A two-dimensional electron and a repulsive charge in a magnetic field and a parabolic dot, with a flux line: moment bounds

In effective atomic units H = ½(p + A)² + 2r² + 1/r in the continuum plane, with A_φ = 1.5r + 0.5/r and no spin. Enclose E, the lowest level that goes as e^(imφ) with m = 0 and vanishes at the origin.

Bounds are rounded outwards (lower ones down, upper ones up). Gaps and percentages come from the printed numbers.

The radial potential is 0.125/r² + 1/r + 0.75 + 3.125r². Without the charge, the lowest radial function is g = r^(1/2) exp(−1.25r²), at 4.5. Write E = 4.5 − b. Then b < 0, and g as a trial gives b ≥ −1.79 > −2.5.

The true radial function ψ is positive, so μⱼ = ∫rʲgψ dr are moments of a positive measure. Testing the equation against rʲg gives (b + 2.5j)μⱼ₊₁ = −μⱼ + ½j(j + 1)μⱼ₋₁. From μ₀ = 1,
  μ₁ = −1/b
  μ₂ = (−μ₁ + μ₀)/(b + 2.5) = (2 + 2b)/[b(5 + 2b)]
  μ₃ = (−μ₂ + 3μ₁)/(b + 5) = (−17 − 8b)/[b(5 + 2b)(5 + b)]
  μ₄ = (−μ₃ + 6μ₂)/(b + 7.5) = (154 + 160b + 24b²)/[b(5 + 2b)(5 + b)(15 + 2b)]
  μ₅ = (−μ₄ + 10μ₃)/(b + 10) = (−2704 − 1700b − 184b²)/[b(5 + 2b)(5 + b)(15 + 2b)(10 + b)]
  μ₆ = (−μ₅ + 15μ₄)/(b + 12.5) = (51608 + 56020b + 12368b² + 720b³)/[b(5 + 2b)(5 + b)(15 + 2b)(10 + b)(25 + 2b)]

So every Hankel determinant of the moments is positive. Each is cleared of positive factors here, and solved within the interval left so far.
  μ₀μ₂ − μ₁²: −5 + 2b² > 0, so b ≤ −1.5811.
  μ₁μ₃ − μ₂²: 65 + 30b − 12b² − 4b³ > 0, so b ≥ −1.6718.
  3×3, from μ₀ to μ₄: −3250 + 7625b + 11300b² + 1200b³ − 2560b⁴ − 904b⁵ − 80b⁶ > 0, so b ≤ −1.6440.
  3×3, from μ₁ to μ₅: 4052750 + 5749375b + 2103100b² − 629500b³ − 687040b⁴ − 198512b⁵ − 24384b⁶ − 1088b⁷ > 0, so b ≥ −1.6479.
  4×4, from μ₀ to μ₆: 58840562500 + 119429062500b + 56720340625b² − 40492275000b³ − 50597425000b⁴ − 14761158000b⁵ + 3496886000b⁶ + 3704336000b⁷ + 1178343200b⁸ + 201504000b⁹ + 19759872b¹⁰ + 1044480b¹¹ + 23040b¹² > 0, so b ≤ −1.6465.

To illustrate, take b a little off the final result. At b = −1.66, μ₁ to μ₅ are 0.602410, 0.473322, 0.399373, 0.417904 and 0.428757, and the matrix from μ₁ has pivots 0.602, 0.0275 and −0.23. At b = −1.63, μ₁ to μ₄ are 0.613497, 0.444256, 0.414313 and 0.383514, and the matrix from μ₀ has pivots 1.00, 0.0679 and −0.11. So both are excluded.

Exact root isolation continues this, with abs(b) taken at the last upper bound:
last moment | degree in b | b ≥ | b ≤ | gap/abs(b) | seconds
μ₂ | 2 | −1.79 | −1.58 | 0.13 | <0.001
μ₃ | 3 | −1.672 | −1.581 | 0.055 | 0.001
μ₄ | 6 | −1.672 | −1.644 | 0.017 | 0.003
μ₅ | 7 | −1.6479 | −1.6440 | 0.0024 | 0.003
μ₆ | 12 | −1.6479 | −1.6465 | 8.5e-4 | 0.005
μ₇ | 14 | −1.64673 | −1.64650 | 1.4e-4 | 0.007
μ₈ | 20 | −1.646730 | −1.646653 | 4.7e-5 | 0.02
μ₉ | 22 | −1.646669 | −1.646653 | 9.7e-6 | 0.02
μ₁₀ | 30 | −1.6466685 | −1.6466636 | 3.0e-6 | 0.04
μ₁₁ | 33 | −1.64666465 | −1.64666365 | 6.1e-7 | 0.04
So 6.14666365 ≤ E ≤ 6.14666465. First-order theory gives b ≈ −√2.5·Γ(1)/Γ(3/2) ≈ −1.784, which overstates the repulsion by 8.3%.